Delsarte–Yudin bounds for 200 particles on the sphere S³ with the softened repulsion 1/(r² + 0.3)³

N = 200 classical particles lie on the unit sphere in ℝ⁴, and r is the chord between two. The energy E sums 1/(r² + 0.3)³ over all 19900 pairs, and E₀ is its minimum.

Bounds are rounded outwards (lower ones down, upper ones up). Gaps come from the printed bounds, and shares of the gap are rounded so that they add up.

With t = x·y = 1 − r²/2, a pair has f(t) = 1/(2.3 − 2t)³. The zonal polynomials of S³ are P₁ = t, P₂ = (4t² − 1)/3, P₃ = 2t³ − t, P₄ = (16t⁴ − 12t² + 1)/5, P₅ = (16t⁵ − 16t³ + 3t)/3, P₆ = (64t⁶ − 80t⁴ + 24t² − 1)/7, … By the addition theorem, each structure factor S_k = 1 + (1/100) Σ_pairs P_k(t) is a sum of squares. For h = Σ c_k P_k,
E = 20000 c₀ − 100 h(1) + Σ_pairs (f − h) + 100 Σ_(k≥1) c_k S_k,
so E₀ ≥ 20000 c₀ − 100 h(1) if h ≤ f and c₁, c₂, … ≥ 0.

Where should h touch f? The uniform moments are ⟨t^j⟩ = 0, 1/4, 0, 1/8, 0, 5/64, 0, 7/128, 0, … If S₁ to S_m vanished, a particle's 199 partners would have Σ t^j = 200⟨t^j⟩ − 1 = −1, 49, −1, 24, −1, 117/8, −1, 159/16, −1, … up to j = m. Rule m, the Gauss or Radau quadrature for these sums, puts w partners at each root t of a polynomial. As f's derivatives are nonnegative, its Hermite interpolant there is an h ≤ f. Each has c_k ≥ 0, and proves E₀ ≥ 100 Σ w f. The last column is the rule's own 1 + Σ w P_(m+1)(t), which no real configuration can make negative. The table skips some m, and its entries are calculated from the unrounded t and w.
m | polynomial | t (w) | f(t) | lower bound | S_(m+1)
1 | 199t + 1 | −0.005 (199) | 0.08112 | 1614 | −65
2 | (t + 1)(33t − 8) | −1 (39.63), 8/33 (159.37) | 0.01258, 0.1672 | 2714 | −73
3 | 65t² + t − 16 | −0.504 (98.97), 0.489 (100.03) | 0.02763, 0.4318 | 4593 | −38
4 | (t + 1)(48t² − 15t − 8) | −1 (14.09), −0.281 (110.53), 0.593 (74.38) | 0.01258, 0.04267, 0.7248 | 5880 | −42
5 | 186t³ + 6t² − 91t − 1 | −0.710 (49.22), −0.011 (98.91), 0.689 (50.87) | 0.01941, 0.07988, 1.276 | 7378 | −26
7 | 136t⁴ + 8t³ − 99t² − 3t + 8 | −0.812 (27.02), −0.320 (70.99), 0.289 (71.8), 0.784 (29.19) | 0.01655, 0.03938, 0.1959, 2.544 | 9155 | −19
10 | (t + 1)(3120t⁵ − 880t⁴ − 2600t³ + 528t² + 390t − 33) | −1 (2.1), −0.776 (25.32), −0.389 (52.18), 0.079 (60.07), 0.522 (43.01), 0.845 (16.32) | 0.01258, 0.01749, 0.03432, 0.1019, 0.5057, 4.397 | 10189 | −13
12 | (t + 1)(1232t⁶ − 192t⁵ − 1320t⁴ + 160t³ + 330t² − 24t − 11) | −1 (1.31), −0.835 (16.42), −0.541 (37.1), −0.162 (50.31), 0.238 (48.12), 0.596 (32.49), 0.859 (13.26) | 0.01258, 0.01597, 0.02587, 0.05535, 0.1649, 0.7356, 5.098 | 10347.6 | −5.9
13 | 240t⁷ + 112t⁶ − 312t⁵ − 120t⁴ + 110t³ + 30t² − 9t − 1 | −0.933 (6.08), −0.740 (21.23), −0.448 (37.7), −0.093 (46.94), 0.276 (43.99), 0.610 (30.23), 0.861 (12.82) | 0.01383, 0.01850, 0.03065, 0.06510, 0.1874, 0.7920, 5.205 | 10362.3 | 0.89
At m = 14 the rule needs w = −1.7 at t = −1. Rule 13 has S₁₅ = 14, S₁₆ = 1.8, S₁₇ = −9.2, S₁₈ = 1.3, S₁₉ = 0.79.

For an explicit h of degree 5, round the nodes to −0.7, −0.7, 0, 0, 0.7, 0.7 (doubled where h is tangent). Calculated unrounded and shown to 5 decimals, f's divided differences are
order 0: 0.01974, 0.01974, 0.08219, 0.08219, 1.37174, 1.37174
order 1: 0.03201, 0.08921, 0.21441, 1.84222, 9.14495
order 2: 0.08171, 0.17885, 2.32544, 10.43247
order 3: 0.13878, 1.53328, 11.58147
order 4: 0.99607, 7.17728
order 5: 4.41515
h = 0.01974 + 0.03201(t + 0.7) + 0.08171(t + 0.7)² + 0.13878(t + 0.7)²t + 0.99607(t + 0.7)²t² + 4.41515(t + 0.7)²t²(t − 0.7)
= 0.08219 + 0.21441t − 0.75032t² − 0.63014t³ + 4.08668t⁴ + 4.41515t⁵
= 0.40544 + 1.27907 P₁ + 1.73601 P₂ + 1.8925 P₃ + 1.27709 P₄ + 0.82784 P₅.
Here f − h = (t + 0.7)²t²(t − 0.7)² f⁽⁶⁾(ξ)/720 ≥ 0, h(1) = 7.41795 and E₀ ≥ 7367.

Rule 13 violates S₁₇ ≥ 0. Linear programs go further, with h ≤ f proved in interval arithmetic.
degree | k > 13 held at S_k ≈ 0 | nearest shells t (w) with w ≥ 0.01, uncertified | lower bound | next S_k ≤ −0.002 (k ≤ 36) | seconds
17 | 17 | 0.295 (40.7), 0.614 (29.35), 0.862 (12.71) | 10365.2 | S₁₈ = −5.6 | 0.1
18 | 16, 17, 18 | 0.31 (37.2), 0.616 (28.84), 0.862 (12.67) | 10366.1 | S₁₉ = −7.7 | 0.1
19 | 16, 17, 18, 19 | 0.367 (25.23), 0.623 (27.01), 0.863 (12.53) | 10368.9 | S₂₀ = −4.8 | 0.06
20 | 16, 17, 18, 19, 20 | 0.414 (19.3), 0.63 (25.27), 0.863 (12.43) | 10370.5 | S₂₁ = −5.8 | 0.06
36 | 16, 17, 18, 19, 20, 21, 22, 23, 26, 27, 28, 31, 32, 33, 34, 35 | 0.505 (16.09), 0.646 (19.83), 0.864 (12.25) | 10372.9 | – | 0.1

The best of 415 numerical descents has, numerically, 70 kinds of site, with t from −0.999 to 0.895. Its verified energy gives 10372.9 ≤ E₀ ≤ 10391.4. Random positions average 13582, so the correlation energy (the amount that the upper bound saves) is 3191. Relative to the correlation energy, the gap is 275% at degree 1, 241% at 2, 182% at 3, 141% at 4, 94% at 5, 39% at 7, 6.3% at 10, 1.4% at 12, 0.91% at 13, 0.82% at 17, 0.79% at 18, 0.71% at 19, 0.65% at 20 and 0.58% at 36.

Of the remaining gap of 18.5, Σ (f − h) supplies 42.2% (all shares are uncertified, and from unrounded values). Here the trial's pairs are assigned to the relaxed optimum's nearest shell in t, for the first 7 of 15:
r | partners, relaxed | partners, trial | share of gap
0.522 | 12.3 | 12.61 | 37.7%
0.841 | 19.8 | 19.46 | 4.2%
0.995 | 16.1 | 17.46 | 0.3%
1.206 | 29.0 | 22.21 | under 0.1%
1.280 | 9.65 | 16.93 | under 0.1%
1.403 | 18.0 | 17.46 | under 0.1%
1.522 | 26.6 | 23.17 | under 0.1%
The S_k supply 57.8%, with 20.8% from those that the next table leaves out. Forbidding P_k at degree 36 adds the last column to the relative gap. A 0 means zero within the solvers' tolerance.
k | c_k | relaxed S_k | trial S_k | share of gap | loss
1 | 1.99 | 0 | 4.1×10⁻⁸ | under 0.1% | 306%
2 | 3.20 | 0 | 6.2×10⁻⁶ | under 0.1% | 256%
11 | 0.315 | 0 | 0.015 | 2.6% | 4.7%
12 | 0.129 | 0 | 0.13 | 9.1% | 1.2%
13 | 0.0341 | 0 | 0.78 | 14.5% | 0.23%
14 | 0 | 5.7 | 5.9 | 0% | 0
15 | 0 | 5.5 | 2.9 | 0% | 0
16 | 0.0129 | 0 | 0.46 | 3.3% | 0.045%
17 | 0.0250 | 0 | 0.55 | 7.5% | 0.24%

No slack term can exceed the gap, so a ground state has S₁ ≤ 18.5/(100c₁) ≤ 0.093, or |Σx| ≤ 4.4.